Bounds on ground-state properties from bounds on energies

Example 1: the methyl anion with the three bonds at C each 24° out of plane, in cc-pVDZ

The methyl anion (CH₃⁻, SMILES [CH3-]), with the three bonds at C each 24° out of plane. Its nuclei are fixed at these points, in Å:
C 0 0.155 0
H2 −0.523 −0.311 −0.907
H3 1.047 −0.311 0
H4 −0.523 −0.311 0.907
We keep 8 electrons in 28 localized RHF/cc-pVDZ orbitals, and freeze 2 core electrons. Filled in Hartree–Fock: 1 = sp(C), 2 = σ(C–H2), 3 = σ(C–H3), 4 = σ(C–H4). Empty: 5 = σ*(C–H2), 6 = σ*(C–H3), 7 = σ*(C–H4). Outer (empty, and beyond the valence shells): 8–16 = s, px, py, pz, dxy, dyz, dz², dxz, dx²−y² on C; 17–20 = s, px, py, pz on H2; 21–24 = s, px, py, pz on H3; 25–28 = s, px, py, pz on H4.

H is the Hamiltonian in these orbitals, defined by its integrals rounded to doubles, and E₀ is its lowest singlet energy, in this finite basis and not the continuum. Energies are in millihartree, measured from the Hartree–Fock energy, rounded to −39.48255 hartree. Hartree–Fock means the solution that our iterations reach, which need not be the lowest. Bounds are proved, rounding errors included, and other numbers are only computed. The bounds are rounded outwards, and the windows between them come from the printed numbers. A solve can stop short of its optimum, usually by under 0.1 millihartree, so two solves of the same program can differ slightly.

A lower bound L comes from a semidefinite program that writes H − L as a sum of squares, plus terms that vanish at this electron number and spin. The P, Q and G conditions supply the squares O†O in which O is a sum of terms a_p a_q (P), of terms a†_p a†_q (Q), or of terms a†_p a_q and a constant (G). The T2′ condition supplies (C + u)†(C + u) + (C + v)(C + v)†, whose three-body parts cancel. Here C is a sum of cubic terms a†_p a_q a_r, and u and v are sums of single annihilators. We use the doublet part of T2′, in which C has spin ½ and is a sum of terms E_pq a_r, where E_pq = a†_p↑ a_q↑ + a†_p↓ a_q↓. The dual program minimizes the energy over one- and two-electron density matrices that give the vanishing terms a zero mean and no allowed square a negative one. No real state need have these relaxed density matrices.

An upper bound comes from a trial state, for which we try two or more choices of orbitals and starting point, suggested by a rough solve with T2′, and keep the most promising. Apart from the bound, we compute the state's second-order perturbation correction, from a random sample of its terms if there are too many to sum. After the rough solve, each solve starts near the trial state's density matrices or from an earlier solution, so a relaxed value that hardly affects the lower bound can stay too close to the trial state's.

A selected-CI trial state of about 1 million determinants in localized orbitals gives E₀ ≤ −189.85, and second-order perturbation theory would lower its energy by 0.57. P, Q and G give E₀ ≥ −225.73, so the window between the bounds is 35.88 wide. Adding T2′ gives E₀ ≥ −191.45, a window of 1.60.

To bound the mean of an observable A, let E(λ) be the lowest singlet energy of H + λ(A − m), where m is the trial state's mean, rounded. Every lowest singlet of H has E(λ) ≤ E₀ + λ(⟨A⟩ − m), and E₀ ≤ U = −189.85. So a lower bound L on E(λ) gives ⟨A⟩ ≥ m − (U − L)/λ if λ > 0, and ⟨A⟩ ≤ m + (U − L)/|λ| if λ < 0.

If the window is W at λ = 0 and L falls by χλ²/2, the best |λ| is √(2W/χ), which bounds ⟨A⟩ to within √(2Wχ). We estimate χ as 2σ²/Δ, where σ² is the squared norm of (A − m)ψ and Δ is its mean excitation energy, both within the determinants of the trial state ψ. Each solve also gives the relaxed mean of A, and so that of H itself, which is L − λ(relaxed mean of A − m). At the best λ this equals U. So we raise |λ| if it lies below U, and lower |λ| if it lies above. For each sign we stop when it is near U, when the relaxed mean of A is nearly at the end of its range, or after four tries.

Observable 1 is the number of electrons in the outer orbitals. Its mean is 0.000 in Hartree–Fock and m = 0.087 in the trial state. The relaxed density matrices give 0.115 with P, Q and G, and 0.090 with T2′. Here σ² = 0.15 and Δ = 2500, so χ ≈ 1.2×10⁻⁴.

With P, Q and G, W ≈ 36, so we start at |λ| = 770 and expect ±0.093.
λ | relaxed mean of A | E(λ) ≥ | ⟨A⟩ | relaxed mean of H − U
770 | 0.044 | −238.95 | ≥ m − 49.10/770 ≥ 0.023 | −16
1100 | 0.034 | −254.96 | ≥ m − 65.11/1100 ≥ 0.027 | −7
−770 | 4.187 | −1255.81 | ≤ m + 1065.96/770 ≤ 1.472 | 2091
−82 | 0.136 | −228.84 | ≤ m + 38.99/82 ≤ 0.563 | −35
−240 | 0.394 | −246.45 | ≤ m + 56.60/240 ≤ 0.323 | 17
−190 | 0.202 | −236.92 | ≤ m + 47.07/190 ≤ 0.335 | −25
So 0.027 ≤ ⟨A⟩ ≤ 0.323.

With T2′, W ≈ 1.6, so we start at |λ| = 160 and expect ±0.020.
λ | relaxed mean of A | E(λ) ≥ | ⟨A⟩ | relaxed mean of H − U
160 | 0.071 | −192.57 | ≥ m − 2.72/160 ≥ 0.070 | −0.2
−160 | 0.123 | −194.29 | ≤ m + 4.44/160 ≤ 0.115 | 1.3
−120 | 0.112 | −193.08 | ≤ m + 3.23/120 ≤ 0.114 | −0.2
So 0.070 ≤ ⟨A⟩ ≤ 0.114.

Observable 2 is the kinetic energy of the electrons that aren't frozen, in hartree. Its mean is 7.368 in Hartree–Fock and m = 7.594 in the trial state. The relaxed density matrices give 7.650 with P, Q and G, and 7.599 with T2′. Here σ² = 5.9 and Δ = 1500, so χ ≈ 0.0079.

With P, Q and G, W ≈ 36, so we start at |λ| = 95 and expect ±0.75.
λ | relaxed mean of A | E(λ) ≥ | ⟨A⟩ | relaxed mean of H − U
95 | 6.785 | −262.87 | ≥ m − 73.02/95 ≥ 6.825 | 4
−95 | 8.705 | −279.50 | ≤ m + 89.65/95 ≤ 8.538 | 16
−78 | 8.502 | −262.38 | ≤ m + 72.53/78 ≤ 8.524 | −2
So 6.825 ≤ ⟨A⟩ ≤ 8.524.

With T2′, W ≈ 1.6, so we start at |λ| = 20 and expect ±0.16.
λ | relaxed mean of A | E(λ) ≥ | ⟨A⟩ | relaxed mean of H − U
20 | 7.404 | −193.32 | ≥ m − 3.47/20 ≥ 7.420 | 0.3
−20 | 7.802 | −193.56 | ≤ m + 3.71/20 ≤ 7.780 | 0.4
−17 | 7.771 | −192.99 | ≤ m + 3.14/17 ≤ 7.779 | −0.1
So 7.420 ≤ ⟨A⟩ ≤ 7.779.

Observable 3 is the bond order, half the occupation of σ(C–H3) minus half that of σ*(C–H3). Its mean is 1.000 in Hartree–Fock and m = 0.964 in the trial state. The relaxed density matrices give 0.955 with P, Q and G, and 0.963 with T2′. Here σ² = 0.047 and Δ = 1900, so χ ≈ 4.9×10⁻⁵.

With P, Q and G, W ≈ 36, so we start at |λ| = 1200 and expect ±0.059.
λ | relaxed mean of A | E(λ) ≥ | ⟨A⟩ | relaxed mean of H − U
1200 | −0.812 | −1326.42 | ≥ m − 1136.57/1200 ≥ 0.016 | 995
190 | 0.929 | −229.51 | ≥ m − 39.66/190 ≥ 0.755 | −33
420 | 0.725 | −251.63 | ≥ m − 61.78/420 ≥ 0.816 | 39
350 | 0.849 | −239.95 | ≥ m − 50.10/350 ≥ 0.820 | −10
−1200 | 0.986 | −240.03 | ≤ m + 50.18/1200 ≤ 1.006 | −24
−2200 | 0.991 | −264.85 | ≤ m + 75.00/2200 ≤ 0.999 | −16
−3000 | 0.993 | −287.53 | ≤ m + 97.68/3000 ≤ 0.997 | −11
−3600 | 0.994 | −305.52 | ≤ m + 115.67/3600 ≤ 0.997 | −8
So 0.820 ≤ ⟨A⟩ ≤ 0.997.

With T2′, W ≈ 1.6, so we start at |λ| = 260 and expect ±0.013.
λ | relaxed mean of A | E(λ) ≥ | ⟨A⟩ | relaxed mean of H − U
260 | 0.9280 | −195.18 | ≥ m − 5.33/260 ≥ 0.943 | 4.0
130 | 0.952 | −192.27 | ≥ m − 2.42/130 ≥ 0.945 | −0.9
170 | 0.9464 | −192.86 | ≥ m − 3.01/170 ≥ 0.946 | 0.0
−260 | 0.9743 | −192.83 | ≤ m + 2.98/260 ≤ 0.976 | −0.3
So 0.946 ≤ ⟨A⟩ ≤ 0.976.

Observable 4 is the occupation of σ(C–H3). Its mean is 2.000 in Hartree–Fock and m = 1.957 in the trial state. The relaxed density matrices give 1.950 with P, Q and G, and 1.956 with T2′. Here σ² = 0.068 and Δ = 2100, so χ ≈ 6.5×10⁻⁵.

With P, Q and G, W ≈ 36, so we start at |λ| = 1100 and expect ±0.068.
λ | relaxed mean of A | E(λ) ≥ | ⟨A⟩ | relaxed mean of H − U
1100 | 0.063 | −1393.36 | ≥ m − 1203.51/1100 ≥ 0.862 | 880
190 | 1.913 | −229.89 | ≥ m − 40.04/190 ≥ 1.746 | −32
380 | 1.644 | −252.77 | ≥ m − 62.92/380 ≥ 1.791 | 56
310 | 1.833 | −238.98 | ≥ m − 49.13/310 ≥ 1.798 | −11
−1100 | 1.985 | −244.14 | ≤ m + 54.29/1100 ≤ 2.007 | −23
−2000 | 1.991 | −272.14 | ≤ m + 82.29/2000 ≤ 1.999 | −14
−2700 | 1.993 | −296.65 | ≤ m + 106.80/2700 ≤ 1.997 | −10
−3200 | 1.994 | −314.98 | ≤ m + 125.13/3200 ≤ 1.997 | −7
So 1.798 ≤ ⟨A⟩ ≤ 1.997.

With T2′, W ≈ 1.6, so we start at |λ| = 220 and expect ±0.014.
λ | relaxed mean of A | E(λ) ≥ | ⟨A⟩ | relaxed mean of H − U
220 | 1.9244 | −194.52 | ≥ m − 4.67/220 ≥ 1.935 | 2.5
130 | 1.942 | −192.45 | ≥ m − 2.60/130 ≥ 1.937 | −0.6
160 | 1.937 | −192.97 | ≥ m − 3.12/160 ≥ 1.937 | 0.1
−220 | 1.9688 | −192.77 | ≤ m + 2.92/220 ≤ 1.971 | −0.3
−250 | 1.9700 | −193.14 | ≤ m + 3.29/250 ≤ 1.971 | 0.0
So 1.937 ≤ ⟨A⟩ ≤ 1.971.

Observable 5 is the product S·S′ of the spins in the orbitals (σ(C–H3) ± σ*(C–H3))/√2, which lie mostly at the bond's two ends. Its mean is −0.375 in Hartree–Fock and m = −0.427 in the trial state. The relaxed density matrices give −0.442 with P, Q and G, and −0.427 with T2′. Here σ² = 0.14 and Δ = 1600, so χ ≈ 1.8×10⁻⁴.

With P, Q and G, W ≈ 36, so we start at |λ| = 630 and expect ±0.11.
λ | relaxed mean of A | E(λ) ≥ | ⟨A⟩ | relaxed mean of H − U
630 | −0.549 | −272.67 | ≥ m − 82.82/630 ≥ −0.559 | −6
−630 | −0.243 | −279.47 | ≤ m + 89.62/630 ≤ −0.284 | 26
−470 | −0.301 | −255.21 | ≤ m + 65.36/470 ≤ −0.287 | −6
So −0.559 ≤ ⟨A⟩ ≤ −0.287.

With T2′, W ≈ 1.6, so we start at |λ| = 130 and expect ±0.024.
λ | relaxed mean of A | E(λ) ≥ | ⟨A⟩ | relaxed mean of H − U
130 | −0.452 | −193.13 | ≥ m − 3.28/130 ≥ −0.453 | 0.0
−130 | −0.400 | −193.16 | ≤ m + 3.31/130 ≤ −0.401 | 0.2
So −0.453 ≤ ⟨A⟩ ≤ −0.401.

Example 2: the cation H₃SSi⁺ (SMILES [SiH2]=[SH+]) with its H3–Si–S–H5 dihedral at 100°, in 6-31G

The definitions and methods carry over from above, with every symbol now referring to this example.

The cation H₃SSi⁺ (SMILES [SiH2]=[SH+]), turned about its Si–S bond so that the dihedral H3–Si–S–H5 is 100° (from 180°). Its nuclei are fixed at these points, in Å:
Si −0.015 0.017 −1.035
S −0.045 −0.07 1.042
H3 0.738 −1.026 −1.7
H4 −0.7 1.053 −1.784
H5 0.895 0.856 1.294
We keep 12 electrons in 22 localized RHF/6-31G orbitals, and freeze 20 core electrons. Filled in Hartree–Fock: 1 = σ(Si–S), 2 = σ(Si–H3), 3 = σ(Si–H4), 4 = sp(S), 5 = p(S), 6 = σ(S–H5). Empty: 7 = p(Si), 8 = σ*(Si–S), 9 = σ*(Si–H3), 10 = σ*(Si–H4), 11 = σ*(S–H5). Outer (empty, and beyond the valence shells): 12–15 = s, px, py, pz on Si; 16–19 = s, px, py, pz on S; 20 = s on H3; 21 = s on H4; 22 = s on H5.

Energies are in millihartree, measured from the Hartree–Fock energy, rounded to −687.77781 hartree.

A selected-CI trial state of about 1.4 million determinants in localized orbitals gives E₀ ≤ −124.20, and second-order perturbation theory would lower its energy by 0.26. P, Q and G give E₀ ≥ −166.57, so the window between the bounds is 42.37 wide. Adding T2′ gives E₀ ≥ −125.60, a window of 1.40.

Every lowest singlet of H has E(λ) ≤ E₀ + λ(⟨A⟩ − m), and E₀ ≤ U = −124.20.

Observable 1 is the number of electrons in the outer orbitals. Its mean is 0.000 in Hartree–Fock and m = 0.039 in the trial state. The relaxed density matrices give 0.061 with P, Q and G, and 0.041 with T2′. Here σ² = 0.062 and Δ = 1800, so χ ≈ 6.9×10⁻⁵.

With P, Q and G, W ≈ 42, so we start at |λ| = 1100 and expect ±0.076.
λ | relaxed mean of A | E(λ) ≥ | ⟨A⟩ | relaxed mean of H − U
1100 | 0.014 | −178.31 | ≥ m − 54.11/1100 ≥ −0.011 | −27
1900 | 0.007 | −201.59 | ≥ m − 77.39/1900 ≥ −0.002 | −17
2500 | 0.005 | −221.31 | ≥ m − 97.11/2500 ≥ 0.000 | −12
3000 | 0.004 | −238.56 | ≥ m − 114.36/3000 ≥ 0.000 | −9
−1100 | 9.113 | −3899.12 | ≤ m + 3774.92/1100 ≤ 3.471 | 6206
−110 | 0.081 | −169.99 | ≤ m + 45.79/110 ≤ 0.456 | −41
−290 | 0.153 | −182.69 | ≤ m + 58.49/290 ≤ 0.241 | −25
−380 | 0.476 | −200.27 | ≤ m + 76.07/380 ≤ 0.240 | 90
So 0.000 ≤ ⟨A⟩ ≤ 0.240. The lower end is no news, as A ≥ 0 in any state.

With T2′, W ≈ 1.4, so we start at |λ| = 200 and expect ±0.014.
λ | relaxed mean of A | E(λ) ≥ | ⟨A⟩ | relaxed mean of H − U
200 | 0.0290 | −126.49 | ≥ m − 2.29/200 ≥ 0.027 | −0.3
230 | 0.0277 | −126.81 | ≥ m − 2.61/230 ≥ 0.027 | 0.0
−200 | 0.0659 | −128.17 | ≤ m + 3.97/200 ≤ 0.059 | 1.4
−140 | 0.056 | −126.86 | ≤ m + 2.66/140 ≤ 0.058 | −0.3
So 0.027 ≤ ⟨A⟩ ≤ 0.058.

Observable 2 is the product S·S′ of the spins in the orbitals (σ(Si–H4) ± σ*(Si–H4))/√2, which lie mostly at the bond's two ends. Its mean is −0.375 in Hartree–Fock and m = −0.438 in the trial state. The relaxed density matrices give −0.454 with P, Q and G, and −0.438 with T2′. Here σ² = 0.14 and Δ = 1300, so χ ≈ 2.2×10⁻⁴.

With P, Q and G, W ≈ 42, so we start at |λ| = 620 and expect ±0.14.
λ | relaxed mean of A | E(λ) ≥ | ⟨A⟩ | relaxed mean of H − U
620 | −0.563 | −212.75 | ≥ m − 88.55/620 ≥ −0.581 | −11
730 | −0.578 | −227.32 | ≥ m − 103.12/730 ≥ −0.580 | −1
−620 | −0.141 | −230.08 | ≤ m + 105.88/620 ≤ −0.267 | 78
−350 | −0.327 | −182.46 | ≤ m + 58.26/350 ≤ −0.271 | −19
−430 | −0.300 | −192.41 | ≤ m + 68.21/430 ≤ −0.279 | −9
−460 | −0.287 | −196.75 | ≤ m + 72.55/460 ≤ −0.280 | −3
So −0.580 ≤ ⟨A⟩ ≤ −0.280.

With T2′, W ≈ 1.4, so we start at |λ| = 110 and expect ±0.025.
λ | relaxed mean of A | E(λ) ≥ | ⟨A⟩ | relaxed mean of H − U
110 | −0.462 | −126.94 | ≥ m − 2.74/110 ≥ −0.463 | −0.1
−110 | −0.413 | −126.99 | ≤ m + 2.79/110 ≤ −0.412 | 0.0
So −0.463 ≤ ⟨A⟩ ≤ −0.412.

Observable 3 is the ionic weight, the sum of n↑n↓ over the orbitals (σ(Si–S) ± σ*(Si–S))/√2, which lie mostly at the bond's two ends. Its mean is 0.500 in Hartree–Fock and m = 0.438 in the trial state. The relaxed density matrices give 0.430 with P, Q and G, and 0.437 with T2′. Here σ² = 0.25 and Δ = 1300, so χ ≈ 3.8×10⁻⁴.

With P, Q and G, W ≈ 42, so we start at |λ| = 470 and expect ±0.18.
λ | relaxed mean of A | E(λ) ≥ | ⟨A⟩ | relaxed mean of H − U
470 | 0.222 | −224.02 | ≥ m − 99.82/470 ≥ 0.225 | 2
−470 | 1.712 | −318.44 | ≤ m + 194.24/470 ≤ 0.852 | 405
−130 | 0.539 | −173.13 | ≤ m + 48.93/130 ≤ 0.815 | −36
−230 | 0.598 | −186.15 | ≤ m + 61.95/230 ≤ 0.708 | −25
−280 | 0.643 | −195.15 | ≤ m + 70.95/280 ≤ 0.692 | −14
So 0.225 ≤ ⟨A⟩ ≤ 0.692.

With T2′, W ≈ 1.4, so we start at |λ| = 86 and expect ±0.033.
λ | relaxed mean of A | E(λ) ≥ | ⟨A⟩ | relaxed mean of H − U
86 | 0.398 | −127.37 | ≥ m − 3.17/86 ≥ 0.401 | 0.3
−86 | 0.478 | −127.27 | ≤ m + 3.07/86 ≤ 0.474 | 0.4
−75 | 0.473 | −126.85 | ≤ m + 2.65/75 ≤ 0.474 | 0.0
So 0.401 ≤ ⟨A⟩ ≤ 0.474.

Observable 4 is the bond order, half the occupation of σ(Si–H4) minus half that of σ*(Si–H4). Its mean is 1.000 in Hartree–Fock and m = 0.969 in the trial state. The relaxed density matrices give 0.955 with P, Q and G, and 0.968 with T2′. Here σ² = 0.047 and Δ = 1300, so χ ≈ 7.2×10⁻⁵.

With P, Q and G, W ≈ 42, so we start at |λ| = 1100 and expect ±0.078.
λ | relaxed mean of A | E(λ) ≥ | ⟨A⟩ | relaxed mean of H − U
1100 | −0.877 | −1184.32 | ≥ m − 1060.12/1100 ≥ 0.005 | 970
190 | 0.921 | −171.86 | ≥ m − 47.66/190 ≥ 0.718 | −39
400 | 0.697 | −197.19 | ≥ m − 72.99/400 ≥ 0.786 | 36
340 | 0.819 | −184.87 | ≥ m − 60.67/340 ≥ 0.790 | −10
−1100 | 0.989 | −177.15 | ≤ m + 52.95/1100 ≤ 1.018 | −31
−2200 | 0.995 | −203.34 | ≤ m + 79.14/2200 ≤ 1.005 | −22
−3300 | 0.997 | −233.30 | ≤ m + 109.10/3300 ≤ 1.003 | −17
−4300 | 0.9980 | −261.87 | ≤ m + 137.67/4300 ≤ 1.002 | −13
So 0.790 ≤ ⟨A⟩ ≤ 1.002. The upper end is no news, as A ≤ 1 in any state.

With T2′, W ≈ 1.4, so we start at |λ| = 200 and expect ±0.014.
λ | relaxed mean of A | E(λ) ≥ | ⟨A⟩ | relaxed mean of H − U
200 | 0.9357 | −128.39 | ≥ m − 4.19/200 ≥ 0.948 | 2.5
110 | 0.955 | −126.35 | ≥ m − 2.15/110 ≥ 0.949 | −0.6
140 | 0.950 | −126.84 | ≥ m − 2.64/140 ≥ 0.950 | 0.0
−200 | 0.9796 | −126.71 | ≤ m + 2.51/200 ≤ 0.982 | −0.4
−240 | 0.9811 | −127.16 | ≤ m + 2.96/240 ≤ 0.982 | −0.1
So 0.950 ≤ ⟨A⟩ ≤ 0.982.

Observable 5 is the kinetic energy of the electrons that aren't frozen, in hartree. Its mean is 18.827 in Hartree–Fock and m = 18.933 in the trial state. The relaxed density matrices give 18.969 with P, Q and G, and 18.938 with T2′. Here σ² = 19 and Δ = 1100, so χ ≈ 0.035.

With P, Q and G, W ≈ 42, so we start at |λ| = 49 and expect ±1.7.
λ | relaxed mean of A | E(λ) ≥ | ⟨A⟩ | relaxed mean of H − U
49 | 17.087 | −211.63 | ≥ m − 87.43/49 ≥ 17.148 | 3
−49 | 21.022 | −217.99 | ≤ m + 93.79/49 ≤ 20.848 | 9
So 17.148 ≤ ⟨A⟩ ≤ 20.848.

With T2′, W ≈ 1.4, so we start at |λ| = 8.9 and expect ±0.31.
λ | relaxed mean of A | E(λ) ≥ | ⟨A⟩ | relaxed mean of H − U
8.9 | 18.580 | −127.15 | ≥ m − 2.95/8.9 ≥ 18.601 | 0.2
−8.9 | 19.301 | −127.25 | ≤ m + 3.05/8.9 ≤ 19.276 | 0.2
So 18.601 ≤ ⟨A⟩ ≤ 19.276.

Observable 6 is the net charge of S, from intrinsic atomic orbitals (built on a minimal ANO-RCC basis), with any outer orbital counted on its own atom. Its mean is −0.122 in Hartree–Fock and m = −0.051 in the trial state. The relaxed density matrices give 0.006 with P, Q and G, and −0.047 with T2′. Here σ² = 0.86 and Δ = 760, so χ ≈ 0.0023.

With P, Q and G, W ≈ 42, so we start at |λ| = 190 and expect ±0.44.
λ | relaxed mean of A | E(λ) ≥ | ⟨A⟩ | relaxed mean of H − U
190 | −0.508 | −206.44 | ≥ m − 82.24/190 ≥ −0.484 | 5
−190 | 0.804 | −247.47 | ≤ m + 123.27/190 ≤ 0.598 | 39
−130 | 0.519 | −204.49 | ≤ m + 80.29/130 ≤ 0.567 | −6
So −0.484 ≤ ⟨A⟩ ≤ 0.567.

With T2′, W ≈ 1.4, so we start at |λ| = 35 and expect ±0.080.
λ | relaxed mean of A | E(λ) ≥ | ⟨A⟩ | relaxed mean of H − U
35 | −0.146 | −127.21 | ≥ m − 3.01/35 ≥ −0.137 | 0.3
−35 | 0.059 | −127.56 | ≤ m + 3.36/35 ≤ 0.045 | 0.5
−30 | 0.044 | −127.05 | ≤ m + 2.85/30 ≤ 0.044 | 0.0
So −0.137 ≤ ⟨A⟩ ≤ 0.044.